Keeping one direction of a positive remainder for a quadratic-plus-quartic potential in three dimensions

(a) A particle in three dimensions has H = −∇² + V with V = 4r⁴ − r²/4 (ħ²/2m = 1). E₀ is its lowest energy with angular momentum ℓ = 3. Compare V with a solvable potential, then improve that bound by the Cauchy–Schwarz inequality.
(b) As in (a), with V = 4r⁴ − r².
(c) As in (a), with V = 4r⁴ − 2r².

Bounds are rounded outwards (lower ones down, upper ones up). Percentages come from the rounded numbers as printed.

(a) Writing ψ = r³Yf(r), with Y a spherical harmonic, makes f a radial function in 9 dimensions, with ∇²f = f″ + 8f′/r and weight r⁸.

With the harmonic potential V₀ = 225r²/16, H₀ has levels eₙ = (15/4)(4n + 9). It has φ = e^(−15r²/8) at energy e₀ = 135/4 and a gap Δ = 15 above it. The remainder P = V − V₀ + 103/8 is nonnegative,
  V − V₀ + 103/8 = 4r⁴ − 229r²/16 + 103/8 = 4(r² − 229/128)² + 295/4096 ≥ 0
and dropping it gives E₀ ≥ 135/4 − 103/8 = 167/8.

Keep instead P ≥ |Pφ⟩⟨Pφ|/⟨P⟩ and H₀ ≥ e₀ + Δ(1 − |φ⟩⟨φ|). Their sum exceeds e₀ by at least the lower eigenvalue δ of a 2 × 2 matrix on the span of φ and Pφ, with trace Δ + ⟨P²⟩/⟨P⟩ and determinant Δ⟨P⟩. Averaging over the normalized φ², ⟨rⁿ⁺²⟩/⟨rⁿ⟩ = 2(n + 9)/15, so ⟨r²⟩ = 6/5, ⟨r⁴⟩ = 44/25, ⟨r⁶⟩ = 1144/375 and ⟨r⁸⟩ = 2288/375. Then
  ⟨P⟩ = ⟨4r⁴ − 229r²/16 + 103/8⟩ = 176/25 − 687/40 + 103/8 = 137/50
  ⟨P²⟩ = ⟨16r⁸ − 229r⁶/2 + 78809r⁴/256 − 23587r²/64 + 10609/64⟩ = 36608/375 − 130988/375 + 866899/1600 − 70761/160 + 10609/64 = 10913/800
  trace = 15 + (10913/800)/(137/50) = 43793/2192 and determinant = 411/10
so E₀ ≥ 167/8 + δ = 167/8 + 43793/4384 − √((43793/4384)² − 411/10) > 23.203. From above, φ itself gives E₀ ≤ 167/8 + 137/50 = 4723/200 = 23.615.

Take f = (1 + 3r²/2)φ with φ = e^(−9r²/4), so that f′/φ = −27r³/4 − 3r/2. Averaging over the normalized φ², ⟨rⁿ⁺²⟩/⟨rⁿ⟩ = (n + 9)/9, so ⟨r²⟩ = 1, ⟨r⁴⟩ = 11/9, ⟨r⁶⟩ = 143/81 and ⟨r⁸⟩ = 715/243. Then
  norm = ⟨9r⁴/4 + 3r² + 1⟩ = 11/4 + 3 + 1 = 27/4
  kinetic = ⟨729r⁶/16 + 81r⁴/4 + 9r²/4⟩ = 1287/16 + 99/4 + 9/4 = 1719/16
  potential = ⟨9r⁸ + 183r⁶/16 + 13r⁴/4 − r²/4⟩ = 715/27 + 8723/432 + 143/36 − 1/4 = 2419/48
and E₀ ≤ (1719/16 + 2419/48)/(27/4) = 1894/81 < 23.383.

So 23.203 ≤ E₀ ≤ 23.383, a gap of 0.77% of the height above the bottom of the well (23.4). Numerically (uncertified) E₀ ≈ 23.3654. On the same scale the lower bounds 20.875 and 23.203 miss it by 11% and 0.69%, and the upper bounds 23.615 and 23.383 by 1.1% and 0.075%. The projection recovers 93% of what dropping P lost.

(b) With the harmonic potential V₀ = 16r², H₀ has levels eₙ = 4(4n + 9). It has φ = e^(−2r²) at energy e₀ = 36 and a gap Δ = 16 above it. The remainder P = V − V₀ + 289/16 is nonnegative,
  V − V₀ + 289/16 = 4r⁴ − 17r² + 289/16 = 4(r² − 17/8)² ≥ 0
and dropping it gives E₀ ≥ 36 − 289/16 = 287/16.

Averaging over the normalized φ², ⟨rⁿ⁺²⟩/⟨rⁿ⟩ = (n + 9)/8, so ⟨r²⟩ = 9/8, ⟨r⁴⟩ = 99/64, ⟨r⁶⟩ = 1287/512 and ⟨r⁸⟩ = 19305/4096. Then
  ⟨P⟩ = ⟨4r⁴ − 17r² + 289/16⟩ = 99/16 − 153/8 + 289/16 = 41/8
  ⟨P²⟩ = ⟨16r⁸ − 136r⁶ + 867r⁴/2 − 4913r²/8 + 83521/256⟩ = 19305/256 − 21879/64 + 85833/128 − 44217/64 + 83521/256 = 2527/64
  trace = 16 + (2527/64)/(41/8) = 7775/328 and determinant = 82
so E₀ ≥ 287/16 + δ = 287/16 + 7775/656 − √((7775/656)² − 82) > 22.142. From above, φ itself gives E₀ ≤ 287/16 + 41/8 = 369/16 < 23.063.

Take f = (1 + 3r²/2)φ with φ = e^(−9r²/4), so that f′/φ = −27r³/4 − 3r/2. Averaging over the normalized φ², ⟨rⁿ⁺²⟩/⟨rⁿ⟩ = (n + 9)/9, so ⟨r²⟩ = 1, ⟨r⁴⟩ = 11/9, ⟨r⁶⟩ = 143/81 and ⟨r⁸⟩ = 715/243. Then
  norm = ⟨9r⁴/4 + 3r² + 1⟩ = 11/4 + 3 + 1 = 27/4
  kinetic = ⟨729r⁶/16 + 81r⁴/4 + 9r²/4⟩ = 1287/16 + 99/4 + 9/4 = 1719/16
  potential = ⟨9r⁸ + 39r⁶/4 + r⁴ − r²⟩ = 715/27 + 1859/108 + 11/9 − 1 = 527/12
and E₀ ≤ (1719/16 + 527/12)/(27/4) = 7265/324 < 22.423.

So 22.142 ≤ E₀ ≤ 22.423, a gap of 1.3% of the height above the bottom of the well (22.4). Numerically (uncertified) E₀ ≈ 22.3794. On the same scale the lower bounds 17.937 and 22.142 miss it by 20% and 1.1%, and the upper bounds 23.063 and 22.423 by 3.1% and 0.19%. The projection recovers 95% of what dropping P lost.

(c) With the harmonic potential V₀ = 100r²/9, H₀ has levels eₙ = (10/3)(4n + 9). It has φ = e^(−5r²/3) at energy e₀ = 30 and a gap Δ = 40/3 above it. The remainder P = V − V₀ + 43/4 is nonnegative,
  V − V₀ + 43/4 = 4r⁴ − 118r²/9 + 43/4 = 4(r² − 59/36)² + 1/162 ≥ 0
and dropping it gives E₀ ≥ 30 − 43/4 = 77/4.

Averaging over the normalized φ², ⟨rⁿ⁺²⟩/⟨rⁿ⟩ = 3(n + 9)/20, so ⟨r²⟩ = 27/20, ⟨r⁴⟩ = 891/400, ⟨r⁶⟩ = 34749/8000 and ⟨r⁸⟩ = 312741/32000. Then
  ⟨P⟩ = ⟨4r⁴ − 118r²/9 + 43/4⟩ = 891/100 − 177/10 + 43/4 = 49/25
  ⟨P²⟩ = ⟨16r⁸ − 944r⁶/9 + 20890r⁴/81 − 2537r²/9 + 1849/16⟩ = 312741/2000 − 227799/500 + 22979/40 − 7611/20 + 1849/16 = 513/50
  trace = 40/3 + (513/50)/(49/25) = 5459/294 and determinant = 392/15
so E₀ ≥ 77/4 + δ = 77/4 + 5459/588 − √((5459/588)² − 392/15) > 20.784. From above, φ itself gives E₀ ≤ 77/4 + 49/25 = 2121/100 = 21.21.

Take f = (1 + 5r²/2)φ with φ = e^(−9r²/4), so that f′/φ = r/2 − 45r³/4. Averaging over the normalized φ², ⟨rⁿ⁺²⟩/⟨rⁿ⟩ = (n + 9)/9, so ⟨r²⟩ = 1, ⟨r⁴⟩ = 11/9, ⟨r⁶⟩ = 143/81 and ⟨r⁸⟩ = 715/243. Then
  norm = ⟨25r⁴/4 + 5r² + 1⟩ = 275/36 + 5 + 1 = 491/36
  kinetic = ⟨2025r⁶/16 − 45r⁴/4 + r²/4⟩ = 3575/16 − 55/4 + 1/4 = 3359/16
  potential = ⟨25r⁸ + 15r⁶/2 − 6r⁴ − 2r²⟩ = 17875/243 + 715/54 − 22/3 − 2 = 37649/486
and E₀ ≤ (3359/16 + 37649/486)/(491/36) < 21.073.

So 20.784 ≤ E₀ ≤ 21.073, a gap of 1.4% of the height above the bottom of the well (21.3). Numerically (uncertified) E₀ ≈ 21.0306. On the same scale the lower bounds 19.250 and 20.784 miss it by 8.4% and 1.2%, and the upper bounds 21.210 and 21.073 by 0.84% and 0.20%. The projection recovers 86% of what dropping P lost.